BC₃²²⁺ as an irregular planar cluster: a lower bound from the local energy, built term by term

An electron moves around these fixed nuclei, with positions (x, y, z) in bohr:
  1: charge 5 at (−0.2, 0.02, 0)
  2: charge 6 at (−0.03, −0.11, 0)
  3: charge 6 at (−0.02, 0.08, 0)
  4: charge 6 at (0.16, 0.01, 0)
E is the ground-state energy. In atomic units, without the constant repulsion between the nuclei, H = −∇²/2 + V, where V is the sum over the nuclei of −(charge)/(distance from the nucleus). Write Δ for ∇².
A variational calculation with many Gaussians gives E ≈ −105.8 (computed). The task is to prove a lower bound without a basis set.

Terms that are alike share a coefficient, and are written as sums:
  Σ is over all the nuclei
  Σ_A is over nucleus 1
  Σ_B is over nucleus 2
  Σ_C is over nucleus 3
  Σ_D is over nucleus 4
  Σ_L is over the pair (1, 3), 0.19 apart
  Σ_M is over the pair (2, 3), 0.19 apart
  Σ_N is over the pair (2, 4), 0.22 apart
  Σ_O is over the pair (3, 4), 0.19 apart
  Σ_T is over the triple (1, 2, 3)
Inside a sum, a, b and d are the electron's distances from the first, second and third nucleus. So |∇a| = 1 and Δa = 2/a, and c = ∇a·∇b is the cosine of the angle between the directions to the two nuclei. Also r² = x² + y² + z².

The local energy of φ = exp(−S) is
  W = Hφ/φ = V + ΔS/2 − |∇S|²/2.
For any state ψ, integration by parts gives ⟨ψ|H − W|ψ⟩ = ∫|∇ψ − ψ∇φ/φ|²/2 ≥ 0, so E ≥ inf W (Barta's inequality). Here S must be finite inside the region. It may have cusps, but no kink across a surface, which would add a delta function to W. W is concave in the coefficients of S, so optimizing them is a convex problem with one constraint for each configuration, and only a few constraints are active. Adding a multiple of f to S changes W at the rate Δf/2 − ∇S·∇f. It can raise the best bound by at most its coefficient times the sum of these rates, weighted by the active constraints' Lagrange multipliers. Limits are for ε → 0⁺. Where W diverges, the constraint is that its leading coefficient is not negative, and the rates are those of that coefficient. The rates use the printed coefficients. Multipliers and optimized values are only computed. The multipliers add up to 1, apart from those where W diverges, and negligible ones are left out. “Proved” means that W ≥ the bound was verified for all configurations by interval arithmetic on boxes, with 1/r as a coordinate far away, and with each pole bounded through its coefficient. Proved bounds are rounded down, and the gaps and their percentages come from the bounds and E as printed.

Start with S = α Σ_A(a) + β Σ_B(a) + γ Σ_C(a) + δ Σ_D(a), a product of orbitals on all the nuclei. W's poles at the nuclei must not be negative, so α ≥ 5, β ≥ 6, γ ≥ 6 and δ ≥ 6. But far away all the ∇a are parallel, so |∇S|² tends to at least 529, and the best bound is only −529/2. S needs each cusp only near its own nucleus.

Each new term comes from a scan of simple ones, with additive constants sized from the variational calculation. Every candidate in turn is added, with all the coefficients roughly optimized, and one is picked by how close its bound comes to the computed E, with a penalty for a long formula. The other candidates shown are sampled afterwards, favouring those that gain, but leaving out any that beat it or nearly tie. Pairs of the candidates shown are tried too, though some may be skipped. A pair is kept only if it looks clearly better than those tried that include the term picked and have no tiny coefficient. The search also tries dropping a term that it added earlier, or changing any additive constant in it. These tries are reported only when they are adopted.

Round 1. About 430 candidates are tried for a term ηf, including these:
  f = ln(0.7 Σ_A(exp(−8a)) + Σ_B(exp(−8a)) + Σ_C(exp(−8a)) + Σ_D(exp(−8a))).
  f = Σ_M((a − b)²), Δf = Σ_M(12 − 4a/b − 4b/a − 4c).
  f = Σ_T(1/(a + b + d)).
  f = Σ_O(b/(0.05 + a)), Δf = Σ_O(2/(b(0.05 + a)) − 2b/(a(0.05 + a)²) − 2c/(0.05 + a)² + 2b/(0.05 + a)³).
With all the coefficients optimized again:
  f | best η | bound
  ln(0.7 Σ_A(exp(−8a)) + Σ_B(exp(−8a)) + Σ_C(exp(−8a)) + Σ_D(exp(−8a))) | −0.91 | −109.1
  Σ_M((a − b)²) | −12 | −141.5
  Σ_T(1/(a + b + d)) | −0.42 | −228.2
  Σ_O(b/(0.05 + a)) | −0.15 | −192.1
Keep ln(0.7 Σ_A(exp(−8a)) + Σ_B(exp(−8a)) + Σ_C(exp(−8a)) + Σ_D(exp(−8a))), so that S = α Σ_A(a) + β Σ_B(a) + γ Σ_C(a) + δ Σ_D(a) + η ln(0.7 Σ_A(exp(−8a)) + Σ_B(exp(−8a)) + Σ_C(exp(−8a)) + Σ_D(exp(−8a))).
With η = −0.91, δ = 1, γ = 1.9, β = 1.5 and α = 0.8, E ≥ −109.3 is proved, which leaves a gap of 3.5 to the computed E.
At the optimum, the active constraints are:
  (1) (−0.046, 0.006, 0.103), 0.13 from nucleus 3: multiplier 0.66
  (2) (0.001, 0.146, 0), 0.069 from nucleus 3: multiplier 0.16
  (3) (−0.032, −0.163, 0), 0.053 from nucleus 2: multiplier 0.12
  (4) (0.192, 0.011, 0), 0.032 from nucleus 4: multiplier 0.06

Round 2. About 330 candidates are tried for a term ζf, including these:
  f = Σ_N(ln(0.05 + (a − b)²)), Δf = Σ_N(4(a − b)/(a(0.05 + (a − b)²)) − 4(a − b)/(b(0.05 + (a − b)²)) + 4(1 − c)/(0.05 + (a − b)²) + 8(a − b)²(c − 1)/(0.05 + (a − b)²)²).
  f = ln(Σ(1/(0.3 + a))), for which, with m for the sum, ∇m = Σ((−1/(0.3 + a)²)∇a), Δm = Σ(2/(0.3 + a)³ − 2/(a(0.3 + a)²)) and Δf = Δm/m − |∇m|²/m².
  f = Σ_M(ln(a + b)), Δf = Σ_M(2/(a(a + b)) + 2/(b(a + b)) − 2(1 + c)/(a + b)²).
  f = Σ_N(ln(0.005 + (a − b)²)), Δf = Σ_N(4(a − b)/(a(0.005 + (a − b)²)) − 4(a − b)/(b(0.005 + (a − b)²)) + 4(1 − c)/(0.005 + (a − b)²) + 8(a − b)²(c − 1)/(0.005 + (a − b)²)²).
With all the coefficients optimized again:
  f | rates at (1), (2), (3), (4) | weighted sum | best ζ | bound
  Σ_N(ln(0.05 + (a − b)²)) | 14, 4.3, −52, −120 | −3.5 | no gain (meaning under about 1% of what is left to gain)
  ln(Σ(1/(0.3 + a))) | 1.8, 4.0, 2.2, −10 | 1.5 | 0.98 | −107.9
  Σ_M(ln(a + b)) | −7.6, −28, −23, −36 | −14 | −0.077 | −108.2
  Σ_N(ln(0.005 + (a − b)²)) | −29, −36, −110, −220 | −51 | no gain
Keep ln(Σ(1/(0.3 + a))), so that S = α Σ_A(a) + β Σ_B(a) + γ Σ_C(a) + δ Σ_D(a) + η ln(0.7 Σ_A(exp(−8a)) + Σ_B(exp(−8a)) + Σ_C(exp(−8a)) + Σ_D(exp(−8a))) + ζ ln(Σ(1/(0.3 + a))).
With ζ = 0.98, η = −1.035, δ = 1.41, γ = 2, β = 1.71 and α = 1.26, E ≥ −108 is proved, which leaves a gap of 2.2.
At the optimum, the active constraints are:
  (1) (−0.06, 0, 0.11), 0.14 from nucleus 3: multiplier 0.69
  (2) (0.03, 0.14, 0), 0.078 from nucleus 3: multiplier 0.23
  (3) (−0.031, −0.134, 0), 0.024 from nucleus 2: multiplier 0.05
  (4) (1/ε, 0, 0.2/ε), far away: multiplier 0.03
  (5) (0.16 + ε, 0.01, 0), on nucleus 4: εW → δ − 5.64η − 1.27ζ − 6 (to three digits), multiplier 1.2

Round 3. About 320 candidates are tried for a term κf, including these:
  f = ln(Σ_A(exp(−5a)) + Σ_B(exp(−5a)) + 0.1 Σ_C(exp(−5a)) + Σ_D(exp(−5a))).
  f = Σ_M((a − b)²/(a + b)²), Δf = Σ_M(4(a − b)/(a(a + b)²) − 4(a − b)/(b(a + b)²) + 4(1 − c)/(a + b)² − 4(a − b)²/(a(a + b)³) − 4(a − b)²/(b(a + b)³) + 12(1 + c)(a − b)²/(a + b)⁴).
  f = Σ_L(1/(a² + b²)), Δf = Σ_L(−12/(a² + b²)² + 8a²/(a² + b²)³ + 8b²/(a² + b²)³ + 16abc/(a² + b²)³).
  f = ln(Σ(a)), for which, with m for the sum, ∇m = Σ((1)∇a), Δm = Σ(2/a) and Δf = Δm/m − |∇m|²/m².
  f = Σ_M(ln(0.05 + ab)), Δf = Σ_M(2a/(b(0.05 + ab)) + 2b/(a(0.05 + ab)) + 2c/(0.05 + ab) − a²/(0.05 + ab)² − b²/(0.05 + ab)² − 2abc/(0.05 + ab)²).
With all the coefficients optimized again:
  f | rates at (1), (2), (3), (4), (5) | weighted sum | best κ | bound
  ln(Σ_A(exp(−5a)) + Σ_B(exp(−5a)) + 0.1 Σ_C(exp(−5a)) + Σ_D(exp(−5a))) | 5.3, 16, −78, 73, −3.3 | 1.7 | 0.13 | −107.80
  Σ_M((a − b)²/(a + b)²) | 18, 5.9, −240, 0, 0 | 1.8 | no gain
  Σ_L(1/(a² + b²)) | 920, 1000, 870, 0, 0 | 910 | 0.000076 | −107.80
  ln(Σ(a)) | −5.6, −15, 15, 0, 1.3 | −5.0 | −0.13 | −107.40
  Σ_M(ln(0.05 + ab)) | −2.3, 6.6, 120, 0, 0 | 5.9 | 0.090 | −107.47
Keep ln(Σ(a)), so that S = α Σ_A(a) + β Σ_B(a) + γ Σ_C(a) + δ Σ_D(a) + η ln(0.7 Σ_A(exp(−8a)) + Σ_B(exp(−8a)) + Σ_C(exp(−8a)) + Σ_D(exp(−8a))) + ζ ln(Σ(1/(0.3 + a))) + κ ln(Σ(a)).
With κ = −0.13, ζ = 0.65, η = −0.985, δ = 1.45, γ = 2.17, β = 1.81 and α = 1.35, E ≥ −107.46 is proved, which leaves a gap of 1.7.
At the optimum, the active constraints are:
  (1) (−0.074, −0.004, 0.05), 0.11 from nucleus 3: multiplier 0.37
  (2) (0.04, 0.16, 0), 0.10 from nucleus 3: multiplier 0.3
  (3) (−0.025, −0.174, 0), 0.064 from nucleus 2: multiplier 0.15
  (4) (0.004, −0.005, 0.075), 0.12 from nucleus 3: multiplier 0.09
  (5) (0.195, 0.011, 0), 0.035 from nucleus 4: multiplier 0.06
  (6) (1/ε, 0, 0.2/ε), far away: multiplier 0.03

Round 4. About 320 candidates are tried for a term νf, including these:
  f = x²/√(0.05 + r²), Δf = −7x²/((0.05 + r²)√(0.05 + r²)) + 3r²x²/((0.05 + r²)²√(0.05 + r²)) + 2/√(0.05 + r²).
  f = x²/√(0.02 + r²), Δf = −7x²/((0.02 + r²)√(0.02 + r²)) + 3r²x²/((0.02 + r²)²√(0.02 + r²)) + 2/√(0.02 + r²).
  f = ln(Σ_A(exp(−12a)) + Σ_B(exp(−12a)) + 0.5 Σ_C(exp(−12a)) + Σ_D(exp(−12a))).
  f = ln(Σ_A(exp(−12a)) + Σ_B(exp(−12a)) + Σ_C(exp(−12a)) + 5 Σ_D(exp(−12a))).
With all the coefficients optimized again:
  f | rates at (1), (2), (3), (4), (5), (6) | weighted sum | best ν | bound
  x²/√(0.05 + r²) | 1.1, 2.5, 3.5, 4.2, −13, −14 | 0.86 | no gain
  x²/√(0.02 + r²) | 0.12, 3.1, 4.4, 6.2, −16, −14 | 0.81 | no gain
  ln(Σ_A(exp(−12a)) + Σ_B(exp(−12a)) + 0.5 Σ_C(exp(−12a)) + Σ_D(exp(−12a))) | −8.4, 43, −21, 9.5, −160, 180 | 3.3 | 0.097 | −107.08
  ln(Σ_A(exp(−12a)) + Σ_B(exp(−12a)) + Σ_C(exp(−12a)) + 5 Σ_D(exp(−12a))) | 4.1, 36, 7.4, 2.1, −190, 180 | 7.6 | 0.054 | −107.10
Keep ln(Σ_A(exp(−12a)) + Σ_B(exp(−12a)) + 0.5 Σ_C(exp(−12a)) + Σ_D(exp(−12a))), so that S = α Σ_A(a) + β Σ_B(a) + γ Σ_C(a) + δ Σ_D(a) + η ln(0.7 Σ_A(exp(−8a)) + Σ_B(exp(−8a)) + Σ_C(exp(−8a)) + Σ_D(exp(−8a))) + ζ ln(Σ(1/(0.3 + a))) + κ ln(Σ(a)) + ν ln(Σ_A(exp(−12a)) + Σ_B(exp(−12a)) + 0.5 Σ_C(exp(−12a)) + Σ_D(exp(−12a))).
With ν = 0.1, κ = −0.14, ζ = 0.62, η = −1.185, δ = 1.4, γ = 1.84, β = 1.75 and α = 1.366, E ≥ −107.12 is proved, which leaves a gap of 1.3.
At the optimum, the active constraints with the largest multipliers are:
  (1) (−0.003, −0.02, 0.058), 0.11 from nucleus 2: multiplier 0.28
  (2) (0.024, 0.154, 0), 0.086 from nucleus 3: multiplier 0.23
  (3) (−0.005, −0.176, 0), 0.071 from nucleus 2: multiplier 0.18
  (4) (−0.11, 0.02, 0.03), 0.095 from nucleus 1: multiplier 0.14

Round 5. About 300 candidates are tried for a term τf, including these:
  f = Σ_C(ln(0.05 + a²)), Δf = Σ_C(6/(0.05 + a²) − 4a²/(0.05 + a²)²).
  f = Σ_M((a − b)⁴), Δf = Σ_M(8(a − b)³/a − 8(a − b)³/b + 24(1 − c)(a − b)²).
  f = Σ_M(a/(0.2 + b)), Δf = Σ_M(2/(a(0.2 + b)) − 2a/(b(0.2 + b)²) − 2c/(0.2 + b)² + 2a/(0.2 + b)³).
  f = Σ_M(a/(0.05 + b)), Δf = Σ_M(2/(a(0.05 + b)) − 2a/(b(0.05 + b)²) − 2c/(0.05 + b)² + 2a/(0.05 + b)³).
  f = Σ_N((a − b)³), Δf = Σ_N(−6a²/b + 30a + 6b²/a − 30b − 12ac + 12bc).
  f = Σ_C(ln(0.05 + a)), Δf = Σ_C(2/(a(0.05 + a)) − 1/(0.05 + a)²).
  f = Σ_L(1/(0.02 + ab)), Δf = Σ_L(−2a/(b(0.02 + ab)²) − 2b/(a(0.02 + ab)²) − 2c/(0.02 + ab)² + 2a²/(0.02 + ab)³ + 2b²/(0.02 + ab)³ + 4abc/(0.02 + ab)³).
With all the coefficients optimized again:
  f | best τ | bound
  Σ_C(ln(0.05 + a²)) | 0.033 | −106.91
  Σ_M((a − b)⁴) | −5.1 | −106.87
  Σ_M(a/(0.2 + b)) | no gain
  Σ_M(a/(0.05 + b)) | 0.0019 | −107.05
  Σ_N((a − b)³) | −0.28 | −107.04
  Σ_C(ln(0.05 + a)) | −0.0088 | −107.02
  Σ_L(1/(0.02 + ab)) | 0.00028 | −107.03
Keep Σ_M((a − b)⁴), so that S = α Σ_A(a) + β Σ_B(a) + γ Σ_C(a) + δ Σ_D(a) + η ln(0.7 Σ_A(exp(−8a)) + Σ_B(exp(−8a)) + Σ_C(exp(−8a)) + Σ_D(exp(−8a))) + ζ ln(Σ(1/(0.3 + a))) + κ ln(Σ(a)) + ν ln(Σ_A(exp(−12a)) + Σ_B(exp(−12a)) + 0.5 Σ_C(exp(−12a)) + Σ_D(exp(−12a))) + τ Σ_M((a − b)⁴).
With τ = −5, ν = 0.07, κ = −0.1, ζ = 0.7, η = −1.11, δ = 1.56, γ = 1.86, β = 1.715 and α = 1.44, E ≥ −106.91 is proved, which leaves a gap of 1.1.
At the optimum, the active constraints are:
  (1) (−0.032, −0.019, 0.065), 0.11 from nucleus 2: multiplier 0.38
  (2) (−0.135, 0.122, 0), 0.12 from nuclei 1 and 3: multiplier 0.22
  (3) (0.223, 0.017, 0), 0.063 from nucleus 4: multiplier 0.16
  (4) (0.016, −0.144, 0.034), 0.067 from nucleus 2: multiplier 0.11
  (5) (0.002, 0.077, 0.066), 0.070 from nucleus 3: multiplier 0.1
  (6) (1/ε, 0, 0.2/ε), far away: multiplier 0.03

Round 6. About 300 candidates are tried for a term ξf, including these:
  f = Σ_L(ab/(a + b)), Δf = Σ_L(2a/(b(a + b)) + 2b/(a(a + b)) + 2c/(a + b) − 2a(2 + c)/(a + b)² − 2b(2 + c)/(a + b)² + 4ab(1 + c)/(a + b)³).
  f = Σ_A(ln(0.05 + a²)), Δf = Σ_A(6/(0.05 + a²) − 4a²/(0.05 + a²)²).
  f = Σ_C(ln(0.05 + a²)).
  f = x²/(0.02 + r²), Δf = 2/(0.02 + r²) − 14x²/(0.02 + r²)² + 8r²x²/(0.02 + r²)³.
  f = ln(Σ_A(exp(−12a)) + Σ_B(exp(−12a)) + Σ_C(exp(−12a)) + 5 Σ_D(exp(−12a))).
  f = x²/(1/200 + r²), Δf = 2/(1/200 + r²) − 14x²/(1/200 + r²)² + 8r²x²/(1/200 + r²)³.
With all the coefficients optimized again:
  f | rates at (1), (2), (3), (4), (5), (6) | weighted sum | best ξ | bound
  Σ_L(ab/(a + b)) | 0.88, −1.2, −4.6, −2.8, 2.6, −7.3 | −0.93 | −0.11 | −106.79
  Σ_A(ln(0.05 + a²)) | 20, 28, −40, −23, 0.28, 0 | 4.9 | 0.023 | −106.78
  Σ_C(ln(0.05 + a²)) | 24, 8.6, −36, −23, 33, 0 | 6.0 | 0.031 | −106.74
  x²/(0.02 + r²) | 28, −18, −50, 20, 33, 0 | 4.2 | 0.0055 | −106.86
  ln(Σ_A(exp(−12a)) + Σ_B(exp(−12a)) + Σ_C(exp(−12a)) + 5 Σ_D(exp(−12a))) | 5.1, 31, −35, 3.2, −6.3, 180 | 8.3 | 0.046 | −106.59
  x²/(1/200 + r²) | 52, −17, −46, 32, 65, 0 | 19 | 0.0016 | −106.85
Keep ln(Σ_A(exp(−12a)) + Σ_B(exp(−12a)) + Σ_C(exp(−12a)) + 5 Σ_D(exp(−12a))), so that S = α Σ_A(a) + β Σ_B(a) + γ Σ_C(a) + δ Σ_D(a) + η ln(0.7 Σ_A(exp(−8a)) + Σ_B(exp(−8a)) + Σ_C(exp(−8a)) + Σ_D(exp(−8a))) + ζ ln(Σ(1/(0.3 + a))) + κ ln(Σ(a)) + ν ln(Σ_A(exp(−12a)) + Σ_B(exp(−12a)) + 0.5 Σ_C(exp(−12a)) + Σ_D(exp(−12a))) + τ Σ_M((a − b)⁴) + ξ ln(Σ_A(exp(−12a)) + Σ_B(exp(−12a)) + Σ_C(exp(−12a)) + 5 Σ_D(exp(−12a))).
With ξ = 0.05, τ = −5.7, ν = 0.09, κ = −0.095, ζ = 0.7, η = −1.24, δ = 1.68, γ = 1.61, β = 1.575 and α = 1.49, E ≥ −106.63 is proved, which leaves a gap of 0.83.

In all, S = 1.49 Σ_A(a) + 1.575 Σ_B(a) + 1.61 Σ_C(a) + 1.68 Σ_D(a) − 1.24 ln(0.7 Σ_A(exp(−8a)) + Σ_B(exp(−8a)) + Σ_C(exp(−8a)) + Σ_D(exp(−8a))) + 0.7 ln(Σ(1/(0.3 + a))) − 0.095 ln(Σ(a)) + 0.09 ln(Σ_A(exp(−12a)) + Σ_B(exp(−12a)) + 0.5 Σ_C(exp(−12a)) + Σ_D(exp(−12a))) − 5.7 Σ_M((a − b)⁴) + 0.05 ln(Σ_A(exp(−12a)) + Σ_B(exp(−12a)) + Σ_C(exp(−12a)) + 5 Σ_D(exp(−12a)))
gives E ≥ −106.63. The gap is 0.78% of the binding energy, −E.